The order of the low levels of two electrons on six charges 3/4 (regular hexagon, R = 2.5 bohr)

Two electrons move in the continuum around fixed point charges: X(1), X(2), X(3), X(4), X(5) and X(6) go round a regular hexagon of side R, where R = 2.5. In atomic units Ĥ = h₁ + h₂ + 1/r₁₂, with h = −∇²/2 − (3/4)/r_X(1) − (3/4)/r_X(2) − (3/4)/r_X(3) − (3/4)/r_X(4) − (3/4)/r_X(5) − (3/4)/r_X(6). Energies omit the Coulomb energy among the centres, 6·(9/16)/2.5 + 6·(9/16)/4.33 + 3·(9/16)/5 ≈ 2.467. The point group is D6h, with X(1) at (2.50, 0, 0) and the others placed by symmetry. Levels are numbered 1¹A₁g, 2¹A₁g, … in each sector. How much of their order can be proved?

Bounds are rounded outwards (lower ones down, upper ones up). Gaps come from the printed numbers.

The states of h below −0.52 are counted by the eigenvalues above 1 of its Birman–Schwinger kernel. Expanding that in 1224 Sturmians, with a bound on the rest, shows that eigenvalue number 24 is at most 0.965, so there are only 23: 4×a₁g + 3×e₁u + 2×e₂g + 3×a₂u + b₁u + e₁g + b₂u + e₂u. Gaussian orbitals |i⟩ approximate those, and e₁g + a₁g + b₁u + e₁u + b₂u more allow for correlation. Bounds on their residuals prove h ≥ Σ eᵢ|i⟩⟨i| − 0.52(1 − P), where P projects on all 30. These are the main ones used below, with their radius about the centre of charge and their e:

orbital | √⟨r²⟩ | e
1a₁g | 2.37 | −1.5725
1e₁u | 2.75 | −1.3754
1e₂g | 3.13 | −1.0911
1a₂u | 3.04 | −1.0155
2a₁g | 3.4 | −0.9329
1b₁u | 3.5 | −0.8384
1e₁g | 3.8 | −0.8032

Without repulsion a configuration has its bare energy, the sum of its e. A state with an electron outside P is only known to lie above −1.5725 − 0.52 = −2.0925, a ceiling on every bound from these orbitals. Bazley's projection restores part of the repulsion: by Cauchy–Schwarz, 1/r₁₂ is at least the operator that is (Q r₁₂ Q)⁻¹ on a set Q of configurations and 0 elsewhere, so that replacement lowers every level. Here Q holds all 900 products, and the true Ĥ in the same space gives upper bounds (36 s). Each gap is relative to the level's distance below the one-electron ion at −1.572.

level | leading configuration (uncertified) | its bare energy | lower | upper | gap
1¹A₁g | (1a₁g)² 89% | −1.5725 − 1.5725 = −3.1450 | −2.803 | −2.796 | 0.57%
1³E₁u | 1a₁g 1e₁u 98% | −1.5725 − 1.3754 = −2.9479 | −2.687 | −2.684 | 0.27%
1¹E₁u | 1a₁g 1e₁u 87% | −1.5725 − 1.3754 = −2.9479 | −2.550 | −2.536 | 1.5%
1¹E₂g | (1e₁u)² 68% | −1.3754 − 1.3754 = −2.7508 | −2.494 | −2.491 | 0.33%
1³A₂g | (1e₁u)² 97% | −1.3754 − 1.3754 = −2.7508 | −2.465 | −2.461 | 0.45%
1³E₂g | 1a₁g 1e₂g 96% | −1.5725 − 1.0911 = −2.6636 | −2.383 | −2.374 | 1.1%
2¹A₁g | (1e₁u)² 80% | −1.3754 − 1.3754 = −2.7508 | −2.376 | −2.355 | 2.7%
1³A₂u | 1a₁g 1a₂u 95% | −1.5725 − 1.0155 = −2.5880 | −2.316 | −2.309 | 0.95%
1¹A₂u | 1a₁g 1a₂u 89% | −1.5725 − 1.0155 = −2.5880 | −2.276 | −2.265 | 1.6%
2¹E₂g | 1a₁g 1e₂g 59% | −1.5725 − 1.0911 = −2.6636 | −2.273 | −2.244 | 4.3%
1³B₁u | 1e₁u 1e₂g 85% | −1.3754 − 1.0911 = −2.4665 | −2.258 | −2.255 | 0.44%
1³B₂u | 1e₁u 1e₂g 97% | −1.3754 − 1.0911 = −2.4665 | −2.249 | −2.246 | 0.45%
1³A₁g | 1a₁g 2a₁g 92% | −1.5725 − 0.9329 = −2.5054 | −2.236 | −2.228 | 1.2%
1¹B₁u | 1a₁g 1b₁u 59% | −1.5725 − 0.8384 = −2.4109 | −2.205 | −2.195 | 1.6%
3¹A₁g | 1a₁g 2a₁g 78% | −1.5725 − 0.9329 = −2.5054 | −2.188 | −2.170 | 3.0%
2³E₁u | 1e₁u 1e₂g 95% | −1.3754 − 1.0911 = −2.4665 | −2.182 | −2.171 | 1.8%
1¹E₁g | 1a₁g 1e₁g 51% | −1.5725 − 0.8032 = −2.3757 | −2.166 | −2.161 | 0.85%
1³E₁g | 1a₁g 1e₁g 53% | −1.5725 − 0.8032 = −2.3757 | −2.147 | −2.141 | 1.1%
2¹E₁u | 1e₁u 1e₂g 55% | −1.3754 − 1.0911 = −2.4665 | −2.145 | −2.129 | 2.9%
1¹B₂u | 1e₁u 1e₂g 71% | −1.3754 − 1.0911 = −2.4665 | −2.138 | −2.124 | 2.5%

The same calculation puts every other level at −2.122 or above, so exactly 6·1 + 5·2 + 5·3 + 4·6 = 55 states lie lower, counting each level's spin and spatial degeneracy. The proved order is 1¹A₁g < 1³E₁u < 1¹E₁u < 1¹E₂g < 1³A₂g < {1³E₂g, 2¹A₁g} < 1³A₂u < {1¹A₂u, 2¹E₂g, 1³B₁u, 1³B₂u} < 1³A₁g < 1¹B₁u < {3¹A₁g, 2³E₁u} < 1¹E₁g < {1³E₁g, 2¹E₁u, 1¹B₂u}, with chains of overlapping enclosures in braces. Within braces, 1¹A₂u lies below 1³B₁u; 1³B₁u lies below 1³B₂u; 1³E₁g lies below 1¹B₂u. Repulsion puts 1¹B₁u below 3¹A₁g, although 1a₁g 1b₁u starts 0.0945 above 1a₁g 2a₁g.

Separate Temple–Lehmann bounds with correlated Gaussians narrow 1¹A₁g to [−2.797975, −2.797955], 1³E₁u to [−2.6848882, −2.6848772], 1¹E₁u to [−2.5395874, −2.5395504] and 2¹A₁g to [−2.360482, −2.360384]. That sharpens the order to 1¹A₁g < 1³E₁u < 1¹E₁u < 1¹E₂g < 1³A₂g < 1³E₂g < 2¹A₁g < 1³A₂u < {1¹A₂u, 2¹E₂g, 1³B₁u, 1³B₂u} < 1³A₁g < 1¹B₁u < {3¹A₁g, 2³E₁u} < 1¹E₁g < {1³E₁g, 2¹E₁u, 1¹B₂u}. Within braces, 1¹A₂u lies below 1³B₁u; 1³B₁u lies below 1³B₂u; 1³E₁g lies below 1¹B₂u.

Where one configuration makes up at least half of both a triplet and a singlet of the same symmetry, the best of these enclosures test Hund's rule. The means are those of the pure configuration in each spin:

configuration | levels | ⟨r₁₂⟩ | ⟨1/r₁₂⟩ | singlet − triplet | lower level
1a₁g 1e₁u | 1³E₁u, 1¹E₁u | 4.04, 2.66 | 0.276, 0.491 | [0.1452898, 0.1453378] | triplet
1a₁g 1e₂g | 1³E₂g, 2¹E₂g | 3.73, 3.55 | 0.305, 0.398 | [0.101, 0.139] | triplet
1a₁g 1a₂u | 1³A₂u, 1¹A₂u | 3.84, 3.36 | 0.298, 0.375 | [0.033, 0.051] | triplet
1e₁u 1e₂g | 1³B₂u, 1¹B₂u | 4.74, 3.01 | 0.229, 0.420 | [0.108, 0.125] | triplet
1a₁g 2a₁g | 1³A₁g, 3¹A₁g | 3.85, 3.63 | 0.302, 0.396 | [0.040, 0.066] | triplet
1e₁u 1e₂g | 2³E₁u, 2¹E₁u | 3.88, 3.80 | 0.308, 0.384 | [0.026, 0.053] | triplet
1a₁g 1e₁g | 1³E₁g, 1¹E₁g | 4.20, 4.14 | 0.275, 0.304 | [−0.025, −0.014] | singlet